A spin-6 Bose gas with collision energies 6, 3, 3, 5, 0, 0, 1: bounds for all particle numbers

N bosons of spin f = 6 share one spatial mode, so each has 13 states. With n_F the number of pairs of total spin F = 0, 2, 4, 6, 8, 10, 12,
H = 6 n₀ + 3 n₂ + 3 n₄ + 5 n₆ + n₁₂.
Bound the ground-state energy E_N for every N, and the energy per pair e = lim 2E_N/N².

Bounds are rounded outwards (lower ones down, upper ones up). Gaps and percentages come from the printed numbers.

The energy per pair is linear in the fractions x_F of pairs with each F, and any condensate bounds it from above. In one Zeeman state the x_F are squared Clebsch–Gordan coefficients, and the energies are about 1 for |6⟩, 0.5217 for |5⟩, 0.4099 for |4⟩, 1.660 for |3⟩, 1.647 for |2⟩, 1.697 for |1⟩ and 1.945 for |0⟩. The lowest has x = (0, 0, 0, 0, 45/133, 110/437, 66/161) and the energy 66/161. Among all superpositions of two Zeeman states, the following have the two lowest interior minima. The state √p |5⟩ + √(1 − p) |2⟩ has at most (12/23) p² + 1.6472 (1 − p)² + (90/161) p(1 − p), which is at most 0.486 at p = 17/20. The state √p |5⟩ + √(1 − p) |3⟩ has at most (12/23) p² + 1.6600 (1 − p)² + (160/161) p(1 − p), which is at most 0.522 at p = 0.979. A search over all 13 amplitudes finds nothing below the best of these, so e ≤ 0.410, with x ≈ (0, 0, 0, 0, 0.338, 0.252, 0.410).

For k = 1, …, 12, the rank-k multipole's square, N + 2 Σ R_k(F) n_F with the 6j symbol R_k(F) = 13{6 6 F; 6 6 k}, isn't negative. So G_k = Σ R_k(F) x_F ≥ −1/(N − 1), which tends to 0. Minimizing over the x_F under such conditions bounds e from below. Start from e ≥ 0 at x₈ = 1, and each time impose the violated one that gains most. Bounds come from the unrounded minima.
1. G₂ = (770 x₀ + 609 x₂ + 280 x₄ − 105 x₆ − 370 x₈ − 275 x₁₀ + 484 x₁₂)/770 is −37/77 there. Imposing G₂ ≥ 0 gives e ≥ 0.362, at x₁₀ = 44/69 and x₁₂ = 25/69. In its place, G₁ (which was −0.14) would give no gain, G₅ (which was −0.18) would give no gain and G₆ (which was −0.33) would give no gain.
2. G₃ = (−308 x₀ − 184 x₂ + 19 x₄ + 140 x₆ + 58 x₈ − 132 x₁₀ + 121 x₁₂)/308 is −11/84 there. Imposing G₃ ≥ 0 gives e ≥ 0.385, at x₈ ≈ 0.182, x₁₀ ≈ 0.433 and x₁₂ ≈ 0.385.
All 12 now hold. As Σ x_F = 1,
6 x₀ + 3 x₂ + 3 x₄ + 5 x₆ + x₁₂ = 62/161 + (20/23) G₂ + (4/23) G₃ + (792/161) x₀ + (327/161) x₂ + (4052/1771) x₄ + (8243/1771) x₆,
so for every N, (62/161) N(N − 1) − (24/23) N ≤ 2E_N ≤ (66/161) N(N − 1).

Unrounded, the best condensate has, for k ≤ 8, G₁ ≈ 0.38, G₂ ≈ 0.0052, G₃ ≈ 0.12, G₄ ≈ 0.20, G₅ ≈ 0.062, G₆ ≈ 0.0045, G₇ ≈ 0.10, G₈ ≈ 0.16. With its energy rounded up to 0.410, the excess of 0.025 over 0.385 comes from the certificate's terms (multiplier times value in the unrounded state), led by (4/23)·0.117 for G₃ (81%) and (20/23)·0.00519 for G₂ (18%). The other 1% is rounding.

Any q of the bosons have at least the q-particle ground energy, so that energy per pair also bounds e. It can be taken for the plain H, or after subtracting the best multiples of the G_k.
q | levels | e ≥, plain | e ≥, with G_k | gap | time
2 | 7 | 0.000 | 0.385 | 2.3% | 1 ms
3 | 25 | 0.092 | 0.385 | 2.3% | 80 ms
4 | 86 | 0.239 | 0.385 | 2.3% | 0.2 s
6 | 676 | 0.298 | 0.385 | 2.3% | 0.9 s
Gaps are shares of 138/91 − 0.410, the gain over the mean pair energy. So 0.385 ≤ e ≤ 0.410. With the energy capped at that upper bound, the linear program proves that the optimal condensate has x₀ ≤ 0.006 and a spin per boson, √(42 G₁), of 3.94 to 4.43.

At finite N, the bounds on E_N are:
N | ≥ (same certificate) | ≥ (linear program at this N) | ≤ (diagonalization) | ≤ (condensate)
4 | 0.2 | 0.2 | 1.5 | 2.5
5 | 1.2 | 1.2 | 2.7 | 4.1
6 | 2.6 | 2.6 | 4.5 | 6.2
8 | 6.6 | 6.6 | 9.3 | 11.5
9 | 9.1 | 9.1 | 12.3 | 14.8